Casimir bounds for a Heisenberg magnet on an infinite chain of linked squares

Site i has spin sᵢ and spin vector Sᵢ (ħ = 1). H is the sum of h over all shifts of the site numbers by multiples of 4. Enclose the ground-state energy per cell, e₀, for
  (a) h = S₁·S₂ + S₁·S₃ + S₂·S₄ + S₃·S₄ + S₄·S₅, with all spins 1/2
  (b) h = 3S₁·S₂ + 3S₁·S₃ + 4S₂·S₄ + 4S₃·S₄ + 3S₄·S₅, with all spins 3/2
  (c) h = S₁·S₂ + S₁·S₃ + S₂·S₄ + S₃·S₄ + S₄·S₅, with all spins 3/2
  (d) h = 2S₁·S₂ + 2S₁·S₃ + 2S₂·S₄ + 2S₃·S₄ + S₄·S₅, with spin 1 on site 1; 2 on sites 2, 3 and 4

Bounds are rounded outwards (lower ones down, upper ones up). Percentages come from the rounded numbers as printed.

(a) Giving each term its own lowest eigenvalue, e₀ ≥ −15/4. Larger blocks can do better, and the addition of angular momenta solves some of them. Translates of a term count as the same term.

If the spins of two groups of sites add up to p ≥ q, the scalar product of their spin vectors is at least −q(p + 1). Allowing stars (a site with some of its neighbours), write h as the sum of the left sides in
  S₁·(S₂ + S₃) ≥ −(1/2)·2 = −1
  S₄·(S₂ + S₃ + S₅) ≥ −(1/2)·(5/2) = −5/4
So e₀ ≥ −9/4 = −2.25. Allowing bipartite blocks (two groups with every bond between them) gains nothing.

For an upper bound, take the state, repeated every four sites, with
  S₁ + S₄ (spin 1) and S₂ + S₃ (spin 1) coupled to spin 0, with scalar product −2
In a group of sites at its largest spin p, Sᵢ acts as sᵢ/p times the group's spin, and an inner bond gives sᵢsⱼ. A bond between separate factors of the state gives ⟨Sᵢᶻ⟩⟨Sⱼᶻ⟩. This gives ⟨h⟩ = −1/2 − 1/2 − 1/2 − 1/2 = −2.

Hence −2.25 ≤ e₀ ≤ −2, a gap of 13% of the trial energy's depth below the spectrum's mean (at 0). A ring of 12 sites gives −2.086 (uncertified).

(b) Term by term, e₀ ≥ −255/4.

Allowing stars, write h as the sum of the left sides in
  2S₁·(S₂ + S₃) ≥ −2·(3/2)·4 = −12
  S₂·(S₁ + S₄) ≥ −(3/2)·4 = −6
  S₃·(S₁ + S₄) ≥ −6
  3S₄·(S₂ + S₃ + S₅) ≥ −3·(3/2)·(11/2) = −99/4
The shared terms add up: 2 + 1 = 3 for S₁·S₂, S₁·S₃; 1 + 3 = 4 for S₂·S₄, S₃·S₄. So e₀ ≥ −195/4 = −48.75. Allowing bipartite blocks gains nothing.

For an upper bound, take the state, repeated every four sites, with
  S₂ + S₃ (spin 3) and S₁ + S₄ (spin 3) coupled to spin 0, with scalar product −12
This gives ⟨h⟩ = 3·(−3) + 3·(−3) + 4·(−3) + 4·(−3) = −42.

Hence −48.75 ≤ e₀ ≤ −42, a gap of 16% of the trial energy's depth below the spectrum's mean (at 0).

(c) Term by term, e₀ ≥ −75/4.

Allowing stars, write h as the sum of the left sides in
  S₁·(S₂ + S₃) ≥ −6
  S₄·(S₂ + S₃ + S₅) ≥ −(3/2)·(11/2) = −33/4
So e₀ ≥ −57/4 = −14.25. Allowing bipartite blocks gains nothing.

For an upper bound, take the state, repeated every eight sites, with
  S₄ + S₆ + S₇ (spin 9/2) and S₅ coupled to spin 3 down, with scalar product −33/4 and ⟨S₄ᶻ⟩ = ⟨S₆ᶻ⟩ = ⟨S₇ᶻ⟩ = −11/8, ⟨S₅ᶻ⟩ = 9/8
  S₈ + S₁₀ + S₁₁ (spin 9/2) and S₉ coupled to spin 3 up, with scalar product −33/4 and ⟨S₈ᶻ⟩ = ⟨S₁₀ᶻ⟩ = ⟨S₁₁ᶻ⟩ = 11/8, ⟨S₉ᶻ⟩ = −9/8
The moments follow from a rule: if spins p and q are coupled to total spin S with Sᶻ = S, the first has the mean z component [S(S+1) + p(p+1) − q(q+1)]/(2S + 2). Two cells give e₀ ≤ [−11/4 − 11/4 + (11/8)·(−11/8) + (11/8)·(−11/8) − 11/4 − 11/4 − 11/4 + (−11/8)·(11/8) + (−11/8)·(11/8) − 11/4]/2 = −385/32 ≤ −12.0312.

Hence −14.25 ≤ e₀ ≤ −12.0312, a gap of 18% of the trial energy's depth below the spectrum's mean (at 0).

(d) Term by term, e₀ ≥ −39.

Allowing stars, write h as the sum of the left sides in
  2S₁·(S₂ + S₃) ≥ −2·1·5 = −10
  S₄·(S₂ + S₃) ≥ −2·5 = −10
  S₄·(S₂ + S₃ + S₅) ≥ −2·6 = −12
Here 1 + 1 = 2 for S₂·S₄, S₃·S₄. So e₀ ≥ −32. Allowing bipartite blocks gains nothing.

For an upper bound, take the state, repeated every eight sites, with
  S₂ + S₃ (spin 4) and S₁ + S₄ (spin 3) coupled to spin 1 up, with scalar product −15 and ⟨S₁ᶻ⟩ = −1/2, ⟨S₂ᶻ⟩ = ⟨S₃ᶻ⟩ = 5/4, ⟨S₄ᶻ⟩ = −1
  S₆ + S₇ (spin 4) and S₅ + S₈ (spin 3) coupled to spin 1 down, with scalar product −15 and ⟨S₅ᶻ⟩ = 1/2, ⟨S₆ᶻ⟩ = ⟨S₇ᶻ⟩ = −5/4, ⟨S₈ᶻ⟩ = 1
Two cells give e₀ ≤ [2·(−5/2) + 2·(−5/2) + 2·(−5) + 2·(−5) + (−1)·(1/2) + 2·(−5/2) + 2·(−5/2) + 2·(−5) + 2·(−5) − 1/2]/2 = −61/2 = −30.5.

Hence −32 ≤ e₀ ≤ −30.5, a gap of 4.9% of the trial energy's depth below the spectrum's mean (at 0).